The hyperfine ground state of a copper complex with 35 nuclei

A spin 1/2, S₁, has H = Σ A S₁·I (model values, MHz) with 1 × ⁶³Cu (I = 3/2, A = 60), 8 × ¹H (I = 1/2, A = 40), 4 × ¹⁴N (I = 1, A = 30), 4 × ¹H (I = 1/2, A = 12), 8 × ³⁵Cl (I = 3/2, A = 10), 8 × ¹⁴N (I = 1, A = 4) and 2 × ³⁵Cl (I = 3/2, A = 1). Bound the lowest energy E₀.

Bounds are rounded outwards (lower ones down, upper ones up), term by term in the sums for δ. Errors come from the printed bounds.

E₀ is at least the sum of the minima of H's parts, and for spins a ≤ b a dot product lies between −a(b+1) and ab. Nucleus by nucleus, E₀ ≥ −60×(1/2)×(3/2 + 1) − 8×40×(1/2)×(1/2 + 1) − 4×30×(1/2)×(1 + 1) − 4×12×(1/2)×(1/2 + 1) − 8×10×(1/2)×(3/2 + 1) − 8×4×(1/2)×(1 + 1) − 2×1×(1/2)×(3/2 + 1) = −605.5.

Call the groups' total spins S₂ to S₈. A star of bonds has no sign problem, so by Perron–Frobenius the ground state has each at its largest size, K = 3/2 for S₂, 8×1/2 = 4 for S₃, 4×1 = 4 for S₄, 4×1/2 = 2 for S₅, 8×3/2 = 12 for S₆, 8×1 = 8 for S₇ and 2×3/2 = 3 for S₈. Lieb–Mattis gives its total spin, S = |3/2 + 4 + 4 + 2 + 12 + 8 + 3 − 1/2| = 34. The collinear state gives E₀ ≤ −(1/2)×(60×3/2 + 40×4 + 30×4 + 12×2 + 10×12 + 4×8 + 1×3) = −274.5, and group by group E₀ ≥ −60×(1/2)×(3/2 + 1) − 40×(1/2)×(4 + 1) − 30×(1/2)×(4 + 1) − 12×(1/2)×(2 + 1) − 10×(1/2)×(12 + 1) − 4×(1/2)×(8 + 1) − 1×(1/2)×(3 + 1) = −353.

Slice the couplings into nested layers, each with one coupling to a sum of spins S(…):
  20 S₁·S₂ ≥ −20×(1/2)×(3/2 + 1) = −25
  10 S₁·S(2,3) ≥ −10×(1/2)×(11/2 + 1) = −32.5
  18 S₁·S(2,3,4) ≥ −18×(1/2)×(19/2 + 1) = −94.5
  2 S₁·S(2,3,4,5) ≥ −2×(1/2)×(23/2 + 1) = −12.5
  6 S₁·S(2…6) ≥ −6×(1/2)×(47/2 + 1) = −73.5
  3 S₁·S(2…7) ≥ −3×(1/2)×(63/2 + 1) = −48.75
  S₁·S(2…8) ≥ −1×(1/2)×(69/2 + 1) = −17.75
So E₀ ≥ −304.5.

For spin 1/2 and A > 0 the ground state has every group up and the central spin down, mixed with single flip-flops. Its energy is −ΣAK/2 − δ, where the secular equation reads δ = Σ A²K/(2ΣAK + 2δ − A). Here 2ΣAK = 1098 and A²K = 60²×3/2 = 5400, 40²×4 = 6400, 30²×4 = 3600, 12²×2 = 288, 10²×12 = 1200, 4²×8 = 128, 1²×3 = 3. The right side falls with δ, so upper and lower bounds alternate, starting from half the largest A:
  δ ≤ 30 gives δ ≥ 5400/1098 + 6400/1118 + 3600/1128 + 288/1146 + 1200/1148 + 128/1154 + 3/1157 ≥ 4.91 + 5.72 + 3.19 + 0.25 + 1.04 + 0.11 + 0.002 = 15.222
  δ ≥ 15.222 gives δ ≤ 5400/1068.444 + 6400/1088.444 + 3600/1098.444 + 288/1116.444 + 1200/1118.444 + 128/1124.444 + 3/1127.444 ≤ 5.06 + 5.88 + 3.28 + 0.26 + 1.08 + 0.12 + 0.003 = 15.683
  δ ≤ 15.683 gives δ ≥ 5400/1069.366 + 6400/1089.366 + 3600/1099.366 + 288/1117.366 + 1200/1119.366 + 128/1125.366 + 3/1128.366 ≥ 5.049 + 5.874 + 3.274 + 0.257 + 1.072 + 0.113 + 0.002 = 15.641
  δ ≥ 15.641 gives δ ≤ 5400/1069.282 + 6400/1089.282 + 3600/1099.282 + 288/1117.282 + 1200/1119.282 + 128/1125.282 + 3/1128.282 ≤ 5.051 + 5.876 + 3.275 + 0.258 + 1.073 + 0.114 + 0.003 = 15.65
So E₀ ≥ −(1098/4 + 15.65) = −290.15, and E₀ ≤ −290.141.

From above, couple spins of sizes a and b to c (a ⊗ b → c), step by step. In a coupled state Sᵢ acts as gᵢS(X) (projection theorem), with g = 1 at first. Joining X to Y adds the energy G times the product S(X)·S(Y), where G = Σ A gᵢgⱼ over the bonds between them:
  Align S(2,3,4,5) to 23/2: g = 3/23 for spin 3/2, 4/23 for spin 2 and 8/23 for spin 4.
  Align S(6,7,8) to 23: g = 3/23 for spin 3, 8/23 for spin 8 and 12/23 for spin 12.
  S₁ with S(2,3,4,5), 1/2 ⊗ 23/2 → 11: product (132 − 0.75 − 143.75)/2 = −6.25, G = 60×(3/23) + 40×(8/23) + 30×(8/23) + 12×(4/23) = 788/23, energy −4925/23; g scales by (0.75 − 6.25)/132 = −1/24 and 25/24.
  S(1…5) with S(6,7,8), 11 ⊗ 23 → 34: product (1190 − 132 − 552)/2 = 253, G = 10×(−1/24)×(12/23) + 4×(−1/24)×(8/23) + 1×(−1/24)×(3/23) = −155/552, energy −1705/24.
So E₀ ≤ −4925/23 − 1705/24 < −285.17, with S = 34.

Diagonalizing 8 states certifies −290.1466 ≤ E₀ ≤ −290.1465 MHz. Measured from the upper end, and relative to the 15.6465 that it gains below the collinear state, the errors are 2015% for nuclei, 402% for groups, 92% for layers, 0.022% for δ's lower bound on E₀ and 32% for the coupled state. At total Sᶻ = 34, ⟨Sᶻ⟩ ≈ −0.472 for S₁, 1.491 for S₂, 3.990 for S₃, 3.994 for S₄, 2.000 for S₅, 11.998 for S₆, 8.000 for S₇ and 3.000 for S₈, which add up to it apart from rounding.